One electron on the bare nuclei of C₅H₆O₃ (SMILES O=CC1(C(=O)O)CC1)

The 14 nuclei of C₅H₆O₃ are fixed by this idealized Z-matrix, in bohr and degrees:
O1
C2 O1 2.3
C3 C2 2.85 O1 122
C4 C3 2.8 C2 115 O1 −175
O5 C4 2.3 C3 124 C2 −70
O6 C4 2.55 C3 114 C2 110
C7 C3 2.9 C2 117 O1 45
C8 C7 2.85 C3 61 C2 −110
H9 C2 2.1 O1 121 C3 180
H10 O6 1.85 C4 105 C3 180
H11 C7 2.05 C3 118 C8 110
H12 C7 2.05 C3 118 C8 −110
H13 C8 2.05 C3 118 C7 −110
H14 C8 2.05 C3 119 C7 110
One nonrelativistic electron in ℝ³ has H = −½Δ − Σ Zᵢ/rᵢ in atomic units. We enclose the deepest levels of this ion, C₅H₆O₃⁵⁹⁺.

Bounds are rounded outwards (lower ones down, upper ones up). Percentages come from the printed numbers.

Near a nucleus Z, the other 13 attract by Φ + U₁ + U₂ + …, where the multipole Uₗ has the angular mean square (Mₗrˡ)²/(2l+1), so M₁ is the field. Its 1s level should be near e = −Z²/2 − Φ. Distances are shown rounded, but all sums use them unrounded.
O1: Φ = 6/2.3 + 6/4.51 + 6/6.91 + 8/8.12 + 8/8.43 + 6/5.69 + 6/5.62 + 1/3.83 + 1/9.97 + 1/5.29 + 1/7.64 + 1/5.15 + 1/7.55 ≈ 9.872, so e ≈ −41.872. The fields, 1.1 from C2, 0.29 from C3, 0.19 from C8, 0.19 from C7 and 9 more, combine to M₁ = 2.10; M₂ = 0.581 and M₃ = 0.219.
C2: Φ = 8/2.3 + 6/2.85 + 6/4.77 + 8/5.91 + 8/6.45 + 6/4.90 + 6/4.99 + 1/2.1 + 1/7.85 + 1/5.21 + 1/6.58 + 1/5.34 + 1/6.70 ≈ 13.146, so e ≈ −31.146. The fields, 1.5 from O1, 0.74 from C3, 0.26 from C4, 0.25 from C7 and 9 more, combine to M₁ = 1.29; M₂ = 0.759 and M₃ = 0.357.
C3: Φ = 2×8/4.51 + 6/2.85 + 6/2.8 + 8/4.49 + 6/2.9 + 6/2.92 + 1/4.24 + 1/6.02 + 2×1/4.27 + 1/4.28 + 1/4.30 ≈ 15.039, so e ≈ −33.039. The fields, 0.77 from C4, 0.74 from C2, 0.71 from C7, 0.70 from C8 and 9 more, combine to M₁ = 0.275; M₂ = 0.428 and M₃ = 0.276.
C4: Φ = 8/6.91 + 6/4.77 + 6/2.8 + 8/2.3 + 8/2.55 + 6/4.81 + 6/4.93 + 1/5.03 + 1/3.52 + 1/6.50 + 1/5.11 + 1/6.65 + 1/5.32 ≈ 14.810, so e ≈ −32.810. The fields, 1.5 from O5, 1.2 from O6, 0.77 from C3, 0.26 from C2 and 9 more, combine to M₁ = 0.285; M₂ = 0.786 and M₃ = 0.474.
O5: Φ = 8/8.12 + 6/5.91 + 6/4.51 + 6/2.3 + 8/4.24 + 6/5.96 + 6/6.90 + 1/5.61 + 1/4.25 + 2×1/7.37 + 1/5.77 + 1/8.66 ≈ 10.674, so e ≈ −42.674. The fields, 1.1 from C4, 0.44 from O6, 0.30 from C3, 0.17 from C2 and 9 more, combine to M₁ = 2.29; M₂ = 0.622 and M₃ = 0.223.
O6: Φ = 8/8.43 + 6/6.45 + 6/4.49 + 6/2.55 + 8/4.24 + 6/6.49 + 6/5.55 + 1/6.70 + 1/1.85 + 1/8.38 + 1/6.71 + 1/7.13 + 1/5.10 ≈ 10.753, so e ≈ −42.753. The fields, 0.92 from C4, 0.44 from O5, 0.30 from C3, 0.29 from H10 and 9 more, combine to M₁ = 1.94; M₂ = 0.476 and M₃ = 0.193.
C7: Φ = 8/5.69 + 6/4.90 + 6/2.9 + 6/4.81 + 8/5.96 + 8/6.49 + 6/2.85 + 1/6.57 + 1/7.89 + 2×1/2.05 + 2×1/4.26 ≈ 12.350, so e ≈ −30.350. The fields, 0.74 from C8, 0.71 from C3, 0.26 from C4, 0.25 from C2 and 9 more, combine to M₁ = 1.86; M₂ = 0.328 and M₃ = 0.182.
C8: Φ = 8/5.62 + 6/4.99 + 6/2.92 + 6/4.93 + 8/6.90 + 8/5.55 + 6/2.85 + 1/6.80 + 1/7.30 + 2×1/4.25 + 2×1/2.05 ≈ 12.334, so e ≈ −30.334. The fields, 0.74 from C7, 0.70 from C3, 0.26 from O6, 0.25 from O1 and 9 more, combine to M₁ = 1.84; M₂ = 0.332 and M₃ = 0.181.

Cutting space into disjoint balls and their exterior, with Neumann conditions, lowers every level. For a nucleus alone in a ball of radius d, the slopes of hydrogen's regular s and p solutions at Zd give floors, in units of Z²: O (d = 0.7) has its first two levels above −0.503×64 and −0.181×64; C (d = 0.8) has its first two levels above −0.509×36 and −0.193×36; H (d = 0.5) has no level under −3.056. In C4's ball the others attract by at most Σ Z/(distance − 0.8) ≈ 8/6.11 + 6/3.97 + 6/2 + 8/1.5 + 8/1.75 + 6/4.01 + 6/4.13 + 1/4.23 + 1/2.72 + 1/5.70 + 1/4.31 + 1/5.85 + 1/4.52, which rounds up to 20.1. The exterior's potential is harmonic, so it is lowest on some ball's surface. For each ball, here are that attraction, the floors under its first two levels, and the floor under the potential on its surface.
ball | others | first | second | surface
O1 | 12.0 | −44.2 | −23.6 | −23.5
C2 | 17.4 | −35.8 | −24.4 | −24.9
C3 | 19.8 | −38.2 | −26.8 | −27.3
C4 | 20.1 | −38.5 | −27.1 | −27.6
O5 | 13.1 | −45.3 | −24.7 | −24.6
O6 | 13.2 | −45.4 | −24.8 | −24.7
C7 | 15.9 | −34.3 | −22.9 | −23.4
C8 | 15.8 | −34.2 | −22.8 | −23.3
H10 (the worst H) | 15.2 | −18.3 | – | −17.2
So at most 8 levels lie under ρ = −27.6, set by C4's surface, and the ground energy is at least −45.4, against −1800 for the united atom.

With that count, Temple's lower bound lies about σ²/(−27.6 − e) under the energy of a trial function with variance σ². A plain 1s has σ² ≈ M₁²/Z² + 9M₂²/2Z⁴ + 45M₃²/Z⁶. The factor 1 + Σ Uₗ(1/(lZ²) + r/((l+1)Z)), over l ≤ L, cancels those multipoles and gains about 9M₁²/4Z⁴ + 15M₂²/2Z⁶ + 525M₃²/8Z⁸.
O1: σ² ≈ 2.10²/64 + 0.581²/910 + 0.219²/5825 ≈ 0.069, and with every remainder bounded it is at most 0.070, costing 0.070/14.3 = 0.0049. Polarizing gains 0.0024 + 9.7×10⁻⁶ + 1.9×10⁻⁷, and leaves σ² ≤ 0.00059, 6.0×10⁻⁵, 4.8×10⁻⁵ for L = 1, 2, 3.
C2: σ² ≈ 1.29²/36 + 0.759²/288 + 0.357²/1037 ≈ 0.048, and with every remainder bounded it is at most 0.050, costing 0.050/3.55 = 0.014. Polarizing gains 0.0029 + 9.3×10⁻⁵ + 5.0×10⁻⁶, and leaves σ² ≤ 0.0024, 0.00029, 0.00012 for L = 1, 2, 3.
C3: σ² ≈ 0.275²/36 + 0.428²/288 + 0.276²/1037 ≈ 0.0028, and with every remainder bounded it is at most 0.0029, costing 0.0029/5.44 = 0.00053. Polarizing gains 0.00013 + 2.9×10⁻⁵ + 3.0×10⁻⁶, and leaves σ² ≤ 0.00074, 8.5×10⁻⁵, 2.8×10⁻⁶ for L = 1, 2, 3.
C4: σ² ≈ 0.285²/36 + 0.786²/288 + 0.474²/1037 ≈ 0.0046, and with every remainder bounded it is at most 0.0048, costing 0.0048/5.21 = 0.00092. Polarizing gains 0.00014 + 9.9×10⁻⁵ + 8.8×10⁻⁶, and leaves σ² ≤ 0.0026, 0.00028, 2.8×10⁻⁵ for L = 1, 2, 3.
O5: σ² ≈ 2.29²/64 + 0.622²/910 + 0.223²/5825 ≈ 0.082, and with every remainder bounded it is at most 0.083, costing 0.083/15.1 = 0.0055. Polarizing gains 0.0029 + 1.1×10⁻⁵ + 1.9×10⁻⁷, and leaves σ² ≤ 0.00072, 8.0×10⁻⁵, 6.7×10⁻⁵ for L = 1, 2, 3.
O6: σ² ≈ 1.94²/64 + 0.476²/910 + 0.193²/5825 ≈ 0.059, and with every remainder bounded it is at most 0.060, costing 0.060/15.2 = 0.0039. Polarizing gains 0.0021 + 6.5×10⁻⁶ + 1.5×10⁻⁷, and leaves σ² ≤ 0.00040, 4.3×10⁻⁵, 3.5×10⁻⁵ for L = 1, 2, 3.
C7: σ² ≈ 1.86²/36 + 0.328²/288 + 0.182²/1037 ≈ 0.097, and with every remainder bounded it is at most 0.097, costing 0.097/2.75 = 0.035. Polarizing gains 0.0060 + 1.7×10⁻⁵ + 1.3×10⁻⁶, and leaves σ² ≤ 0.0012, 0.00035, 0.00031 for L = 1, 2, 3.
C8: σ² ≈ 1.84²/36 + 0.332²/288 + 0.181²/1037 ≈ 0.094, and with every remainder bounded it is at most 0.095, costing 0.095/2.73 = 0.035. Polarizing gains 0.0059 + 1.8×10⁻⁵ + 1.3×10⁻⁶, and leaves σ² ≤ 0.0012, 0.00034, 0.00030 for L = 1, 2, 3.

Lehmann's method treats the 8 functions together: if (H−λ)(H−ρ) is negative on the span of m of them, m levels lie between λ and ρ. Terms between sites are bounded by Cauchy–Schwarz. This and Ritz's upper bounds take 1.4 s of interval arithmetic. The table has each level's enclosure without polarization, its widths before rounding as L grows, and the best enclosure.
level | near | L=0 | widths at L=1, 2, 3 | best | width/Φ
1 | O6 | [−42.7571, −42.7531] | 3×10⁻⁵, 3×10⁻⁶, 2×10⁻⁶ | [−42.755269, −42.755266] | 3×10⁻⁵%
2 | O5 | [−42.6792, −42.6736] | 5×10⁻⁵, 5×10⁻⁶, 4×10⁻⁶ | [−42.676568, −42.676563] | 5×10⁻⁵%
3 | O1 | [−41.8774, −41.8724] | 4×10⁻⁵, 4×10⁻⁶, 3×10⁻⁶ | [−41.874862, −41.874858] | 4×10⁻⁵%
4 | C3 | [−33.03942, −33.03888] | 0.0001, 2×10⁻⁵, 9×10⁻⁷ | [−33.0390516, −33.0390506] | 7×10⁻⁶%
5 | C4 | [−32.81046, −32.80953] | 0.0005, 6×10⁻⁵, 7×10⁻⁶ | [−32.809789, −32.809781] | 5×10⁻⁵%
6 | C2 | [−31.161, −31.146] | 0.0007, 8×10⁻⁵, 3×10⁻⁵ | [−31.14926, −31.14922] | 0.0003%
7 | C7 | [−30.385, −30.349] | 0.0004, 0.0001, 0.0001 | [−30.3557, −30.3555] | 0.002%
8 | C8 | [−30.369, −30.334] | 0.0004, 0.0001, 0.0001 | [−30.3401, −30.3399] | 0.002%

The O levels spread over at least 0.880, from O6 up to O1. The C levels spread over at least 2.69, from C3 up to C8. To more digits C7's e is in [−30.3495354, −30.3495353], so level 7 lies between 0.00596 and 0.00617 below it. The balls' −45.4 was 6.2% too low.